Magnetization steps of spins 3/2 on a 13-site fragment of the square lattice

All 13 sites have spin s = 3/2. H = Σ J Sᵢ·Sⱼ over 16 bonds:
J = 1 on 1–3, 2–3, 2–6, 3–4, 3–7, 4–8, 5–6, 5–10, 6–7, 6–11, 7–8, 8–9, 8–12, 9–13, 10–11, 12–13
Bound the lowest energy E(S) of each total spin. With M the total Sᶻ, which M are provably the ground state's in H − hM?

Bounds on E(S) are rounded outwards (lower ones down, upper ones up), and the largest ε is rounded up. Gaps, steps and percentages come from the printed numbers.

The polarized state has E(39/2) = 16×2.25 = 36. A magnon Σ uᵢS⁻ᵢ lowers this by ε if εuᵢ = Σⱼ J sⱼ(uᵢ − uⱼ). Here Σⱼ J sⱼ is 1.5 on {1}, 3 on {2,4,5,9…13}, 6 on {3,6,8} and 4.5 on {7}, which leads to ε(ε − 3)²(ε − 9/2)(ε³ − (21/2)ε² + (45/2)ε − 27/4)(ε⁶ − 27ε⁵ + 279ε⁴ − (2781/2)ε³ + (55161/16)ε² − 3888ε + 47385/32) = 0. The largest ε is just under 9.1078. With each spin split into 2s spins 1/2, magnons are bosons whose hard cores and SᶻSᶻ repulsion (J > 0) only raise the energy, so E(39/2 − k) ≥ 36 − 9.1078k, and ε is the saturation field.

For S = 13/2, split H − 2.1M into solvable pieces, whose minima add up to a lower bound. S(A) sums the spins on the sites A, and a ⊗ b → c gives the sizes of two spins and of their sum. M′ is a piece's own M:
  0.15 S₃·S(1,2) − 0.4M′ is least at 3/2 ⊗ 3 → 5/2: 0.15×(−3.5) − 0.4×(5/2) = −1.525; likewise S₃·S(1,4)
  0.1 S₃·S(1,7) − 0.1M′ is least at 3/2 ⊗ 3 → 3/2: 0.1×(−6) − 0.1×(3/2) = −0.75
  0.2 S₃·S(1,2,4) − 0.7M′ is least at 3/2 ⊗ 9/2 → 3: 0.2×(−8.25) − 0.7×3 = −3.75
  0.4 S₃·S(1,2,4,7) is least at 3/2 ⊗ 6 → 9/2: 0.4×(−10.5) = −4.2
  0.3 S₆·S(2,7) − 0.75M′ is least at 3/2 ⊗ 3 → 3/2: 0.3×(−6) − 0.75×(3/2) = −2.925; likewise S₈·S(4,7)
  0.45 S₆·S(2,5,7,11) is least at 3/2 ⊗ 6 → 9/2: 0.45×(−10.5) = −4.725; likewise S₈·S(4,7,9,12)
  0.45 S₁₀·S(5,11) − M′ is least at 3/2 ⊗ 3 → 3/2: 0.45×(−6) − 1×(3/2) = −4.2; likewise S₁₃·S(9,12)
  0.25 S(2,7)·S(3,6) − 0.25M′ is least at 3 ⊗ 3 → 0: 0.25×(−12) − 0.25×0 = −3; likewise S(3,8)·S(4,7)
  0.55 S(5,11)·S(6,10) − 1.1M′ is least at 3 ⊗ 3 → 1: 0.55×(−11) − 1.1×1 = −7.15; likewise S(8,13)·S(9,12)
Bonds in several pieces get their full J: 0.4 + 0.2 + 2×0.15 + 0.1 = 1 on 1–3; 0.4 + 0.25 + 0.2 + 0.15 = 1 on 2–3; 0.45 + 0.3 + 0.25 = 1 on 2–6, 6–7; 0.4 + 2×0.25 + 0.1 = 1 on 3–7; 0.55 + 0.45 = 1 on 5–6, 5–10 (and bonds equivalent by symmetry). The pieces' fields total 0.7 + 2×0.4 + 0.1 = 1.6 on 1; 0.75 + 0.7 + 0.4 + 0.25 = 2.1 on 2, 4; 0.7 + 2×0.4 + 2×0.25 + 0.1 = 2.1 on 3; 1.1 + 1 = 2.1 on 5, 9…13; 1.1 + 0.75 + 0.25 = 2.1 on 6, 8; 2×0.75 + 2×0.25 + 0.1 = 2.1 on 7. The field missing on single spins costs at most 0.5×(3/2) = 0.75. The sum is −2×1.525 − 0.75 − 3.75 − 4.2 − 2×2.925 − 2×4.725 − 2×4.2 − 2×3 − 2×7.15 − 0.75 = −56.5, so at M = S, E(S) ≥ −56.5 + 2.1S.

A moment bound minimizes ⟨H⟩ requiring only ⟨O†O⟩ ≥ 0 for spin polynomials O of a given degree, and that S² acts as S(S+1) in the moments used. From degree 2 it also uses two facts about a sector's lowest state: ⟨[H, Sᵢ·Sⱼ×Sₖ]⟩ = 0, and ⟨[O, [H, O]]⟩ ≥ 0 for O = Σ c Sᵢ·Sⱼ. At S = 13/2 the sizes are 32 (<0.1 s) and 941 (1 s) moments. Certified bounds on E(S), with the pieces retuned for each S:
S | multiplets | magnons ≥ | pieces ≥ | degree 1 ≥ | degree 2 ≥ | trial ≤
37/2 | 12 | 26.892 | 26.500 | 0.291 | 26.745 | 26.893
35/2 | 78 | 17.784 | 17.142 | −7.239 | 18.218 | 18.480
33/2 | 364 | 8.676 | 8.303 | −14.242 | 10.351 | 10.691
31/2 | 1352 | −0.432 | 0.769 | −20.735 | 3.093 | 3.487
29/2 | 4212 | −9.539 | −6.397 | −26.731 | −3.594 | −3.164
27/2 | 11,362 | −18.647 | −12.910 | −32.241 | −9.737 | −9.286
25/2 | 27,092 | −27.755 | −19.000 | −37.271 | −15.359 | −14.894
23/2 | 57,915 | −36.863 | −25.050 | −41.828 | −20.475 | −20.005
21/2 | 112,112 | −45.971 | −30.117 | −45.915 | −25.093 | −24.621
19/2 | 197,912 | −55.078 | −34.763 | −49.540 | −29.212 | −28.736
17/2 | 320,112 | −64.186 | −38.150 | −52.714 | −32.834 | −32.425
15/2 | 475,696 | −73.294 | −40.535 | −55.452 | −35.965 | −35.552
13/2 | 649,936 | −82.402 | −42.745 | −57.776 | −38.616 | −38.311
11/2 | 815,112 | −91.510 | −43.500 | −59.710 | −40.800 | −40.505
9/2 | 933,712 | −100.617 | −43.500 | −58.717 | −42.484 | −42.425
7/2 | 966,602 | −109.725 | −43.500 | −57.080 | −41.434 | −41.258
5/2 | 884,520 | −118.833 | −43.500 | −55.370 | −40.293 | −39.990
3/2 | 679,172 | −127.941 | −43.500 | −53.576 | −39.093 | −38.653
1/2 | 369,512 | −137.049 | −43.500 | −51.618 | −37.823 | −37.212

Relative to the spectrum's width, about 36 + 42.425 = 78.425, the worst gaps to the trial energies are 127% for magnons (at S = 1/2), 8.0% for pieces (at S = 1/2), 34% for degree 1 (at S = 37/2) and 0.78% for degree 2 (at S = 1/2).

M = S is lowest wherever its trial energy − hS is below the lower bound − hS′ of every other spin S′. That proves these steps below saturation:
  M = 9/2 between h = 0 and −40.8 + 42.425 = 1.625
  M = 35/2 between h = 18.48 − 10.351 = 8.129 and 26.892 − 18.48 = 8.412
  M = 37/2 between h = 26.893 − 18.218 = 8.675 and 36 − 26.893 = 9.107
The widest of these, at 3/13 of the full M, spans 18% of the saturation field. With the upper and lower bounds swapped, the same test shows that S = 1/2, 3/2, 5/2 and 7/2 are never lowest at any h ≥ 0. The table leaves M = 11/2, 13/2, 15/2, 17/2, 19/2, 21/2, 23/2, 25/2, 27/2, 29/2, 31/2 and 33/2 undecided. The graph is bipartite, so Lieb–Mattis gives S = 9/2 at h = 0 without any numerics.